Ten quantum particles joined as the Petersen graph: bounds from springs

Ten distinguishable particles of mass 1, except that number 10 has mass 4, move in the two-dimensional continuum at zero total momentum. They are bonded along 1–2, 1–5, 1–6, 2–3, 2–7, 3–4, 3–8, 4–5, 4–9, 5–10, 6–8, 6–9, 7–9, 7–10, 8–10, and H = Σpᵢ²/2mᵢ + Σ_bonds v(r), with ħ = 1. Bound the ground-state energy E for v = ln r and v = r^(3/2).

Bounds are rounded outwards (lower ones down, upper ones up), and the constants in their formulas in the safe direction. Percentages come from the printed numbers.

If the kinetic energy is at least Σap², with each p conjugate to its bond, then E is at least the sum of the lowest levels e(a) of ap² + v. The naive split divides each particle's 1/2m equally among its bonds. Any springs kr²/2 on the bonds give a split that wastes nothing: if their ground state has ⟨r²⟩ = D on a bond, then a = kD²/2 and p = Σₗ⟨rₗ·r⟩pₗ/⟨r²⟩ (optimized Hall–Post). In the tables D, a and e are rounded down in turn, and sums count each bond of a row. For k = 1 the normal modes' z = ω² solve (z − 2)⁴(z − 5)³(4z² − 19z + 13) = 0, and are 0.829, 2, 2, 2, 2, 3.92, 5, 5, 5, so Σω = ΣD ≈ 15.26.
bonds | naive a | D | a
1–2, 1–6, 2–3, 3–4, 4–9, 6–9 | 1/6 + 1/6 = 1/3 | 1.067689 | 0.569979
1–5, 2–7, 3–8, 4–5, 6–8, 7–9 | 1/6 + 1/6 = 1/3 | 1.063247 | 0.565247
5–10, 7–10, 8–10 | 1/6 + 1/24 = 5/24 | 0.823343 | 0.338946

For v = ln r, scaling gives e(a) ≥ 0.526508 + (ln a)/2. The best springs obey k ∝ 1/D, solved by iteration (0.1 s) and rounded.
bond | naive e | e at k = 1 | tuned k | D | a | e
1–2 (×6) | −0.0228 | 0.2454 | 0.68 | 1.2854 | 0.5617 | 0.2381
1–5 (×6) | −0.0228 | 0.2412 | 0.7 | 1.2478 | 0.5449 | 0.2229
5–10 (×3) | −0.2578 | −0.0145 | 1 | 0.8724 | 0.3805 | 0.0433
Summing over bonds gives E ≥ −1.0470 (naive), 2.8761 (k = 1) and 2.8959 (tuned k). Parabolas α + 1.31 kr²/2 that touch v lie above it, so envelope theory gives Σα + Σω ≤ −7.2981 + 13.1030 × √1.31, and E ≤ 7.6990. A Gaussian with variances sD has ⟨H⟩ ≤ 3.2758/s + 7.5 ln s + 2.0824, so E ≤ 3.3699 at s = 0.437. Write it as exp(−ρ²/4s). Any function of this hyperradius ρ sees at most −0.72796∇² + 15 ln ρ − 19.171 in 18 dimensions, the operator that reproduces those terms, so E ≤ 3.3008.
Thus 2.8959 ≤ E ≤ 3.3008. Relative to ⟨T⟩ = 7.5, the three splits fall short by 58%, 5.7% and 5.4%, and the envelope misses by 59%. Tuning the springs closes 5% of the gap left at k = 1.

For v = r^(3/2), scaling gives e(a) ≥ 1.88446 a^(3/7). The best springs obey k ∝ 1/D^(1/4), solved by iteration (0.1 s) and rounded.
bond | naive e | e at k = 1 | tuned k | D | a | e
1–2 (×6) | 1.176 | 1.480999 | 0.93 | 1.106326 | 0.569140 | 1.480065
1–5 (×6) | 1.176 | 1.475717 | 0.93 | 1.098035 | 0.560641 | 1.470552
5–10 (×3) | 0.962 | 1.185261 | 1 | 0.833414 | 0.347289 | 1.197678
Summing over bonds gives E ≥ 16.998 (naive), 21.296079 (k = 1) and 21.296736 (tuned k). Parabolas α + 1.68 kr²/2 that touch v lie above it, so envelope theory gives Σα + Σω ≤ 3.189 + 14.801 × √1.68, and E ≤ 22.374. A Gaussian with variances sD has ⟨H⟩ ≤ 3.7002/s + 23.997 s^(3/4), so E ≤ 21.320 at s = 0.405. Functions of its hyperradius see at most −0.82227∇² + 2.7745 ρ^(3/2) in 18 dimensions, so E ≤ 21.316.
Thus 21.296736 ≤ E ≤ 21.316. Relative to the best upper bound, the three splits fall short by 20%, 0.093% and 0.090%, and the envelope misses by 5.0%. Tuning the springs closes 3% of the gap left at k = 1.